Lower bounds from smaller clusters, for charges (+2, +1, −1, −2) of masses (1, 1, 1, 1) in a plane

Four point charges move in a continuous plane, with H = Σ pᵢ²/2mᵢ + Σᵢ<ⱼ qᵢqⱼ/rᵢⱼ and ħ = 1. Particles 1 to 4 have charges +2, +1, −1, −2 and masses 1, 1, 1, 1. E is the bottom of the spectrum, at zero total momentum. Labels such as 13 name groups of particles. Bound E by splitting H.

Bounds are rounded outwards (lower ones down, upper ones up). Gaps, and percentages of them, come from the printed numbers.

If H is split into pieces, E is at least the sum of their ground energies. An attraction −g/r with kinetic energy νk²/2, where the momentum k is conjugate to the separation, has the ground energy −2g²/ν. An isolated pair has ν = 1/mᵢ + 1/mⱼ:
attracting pairs | g | ν | energy alone
13, 24 | 2 | 2 | −4
14 | 4 | 2 | −16
23 | 1 | 2 | −1

Drop the repulsions (12, 34) and divide each particle's kinetic energy equally among its attractions. Rounded down, the pairs get ν₁₃ = ν₁₄ = ν₂₃ = ν₂₄ = 1, so E ≥ −2[2 × 4/1 + 16/1 + 1/1] = −50.000. Better, particle 1 gives 0.11 to 13 and 0.89 to 14; 2 gives 0.22 to 23 and 0.78 to 24; 3 gives 0.78 to 13 and 0.22 to 23; 4 gives 0.89 to 14 and 0.11 to 24. Then ν₁₃ = ν₂₄ = 0.89; ν₁₄ = 1.78; ν₂₃ = 0.44, and E ≥ −2[2 × 4/0.89 + 16/1.78 + 1/0.44] ≥ −40.501.

At zero total momentum p₁ can be eliminated, and any combination Σcₙpₙ with cⱼ − cᵢ = 1 (and c₁ = 0) is conjugate to the separation of i and j. A semidefinite program picks
k₁₃ = 0.37p₂ + p₃ + 0.19p₄, ν₁₃ = 1.422
k₁₄ = 0.58p₂ + 0.42p₃ + p₄, ν₁₄ = 1.89
k₂₃ = −0.53p₂ + 0.47p₃ − 0.05p₄, ν₂₃ = 0.819
k₂₄ = −0.81p₂ − 0.18p₃ + 0.19p₄, ν₂₄ = 1.422
To three decimals, Σνk² is 1.993p₂² + 1.982p₃² + 1.995p₄² + 1.98p₂·p₃ + 1.998p₂·p₄ + 1.992p₃·p₄, and twice the kinetic energy is 2p₂² + 2p₃² + 2p₄² + 2p₂·p₃ + 2p₂·p₄ + 2p₃·p₄. Unrounded, the latter minus the former is positive semidefinite. So E ≥ −2[2 × 4/1.422 + 16/1.89 + 1/0.819] ≥ −30.625.

A triple can also keep part of a repulsion. Each takes a positive part of the kinetic form, which fixes its three ν (rounded here, with their shares of the isolated values; the rest of each is spent in triples that lack that pair). Its energy is at least inf (hφ)/φ for its Hamiltonian h and any φ > 0 (Barta). Here log φ is a polynomial of 255 terms in compactified distances, and Bernstein expansions verify the infimum. With optimized shares:
234 (and likewise 123): potential −0.5/r₂₃ − 0.1/r₂₄ + 0.1/r₃₄, with ν₂₃ = 0.8119 (41%), ν₂₄ = 0.2591 (13%), ν₃₄ = 0.1611 (8.1%). Its pair 23 alone would have −0.6158, and the triple is above −0.6504.
134 (and likewise 124): potential −1.9/r₁₃ − 2/r₁₄ + 1.9/r₃₄, with ν₁₃ = 1.4278 (71%), ν₁₄ = 0.9996 (50%), ν₃₄ = 0.6818 (34%). Its pair 14 alone would have −8.003, and the triple is above −8.1991.
So E ≥ −2 × 0.6504 − 2 × 8.1991 ≥ −17.699.

From above, 200 correlated Gaussians give E ≤ −17.066, in ball arithmetic. Relative to that energy:
pieces | E ≥ | gap | seconds
pairs, equal shares | −50.000 | 193% | –
pairs, tuned shares | −40.501 | 137% | –
pairs, mixed momenta | −30.625 | 79% | 0.02
triples | −17.699 | 3.7% | 83
Thus −17.699 ≤ E ≤ −17.066, from the row for triples. Triples close 95% of the gap that pairs leave.

The rest is uncertified. The triples' own trial energies add up to −17.566, so up to about 21% of their gap comes from bounding them, and the rest from the splitting. With the repulsions dropped, the best triples would give about −29.8. In the Gaussian state the repulsion is 4.12 (12, 34), or 30% of the pairs' gap of 13.559. Each triple's mean in that state exceeds its bound. The last column is the loss, relative to |E|, of the best splitting without that triple and its copies.
triple | mean | excess, over all copies | loss without it
234 (×2) | −0.5789 | 0.1430 | under 0.5%
134 (×2) | −7.9542 | 0.4898 | 50%

The relaxations' optimal ⟨1/r⟩, beside the Gaussian state's:
pairs | coupling | pairs' optimum | triples' optimum | Gaussians
12, 34 | +2 | dropped | 1.5 | 1.03
13, 24 | −2 | 5.63 | 2.1 | 1.17
14 | −4 | 8.47 | 7.6 | 7.88
23 | −1 | 4.88 | 2.4 | 2.01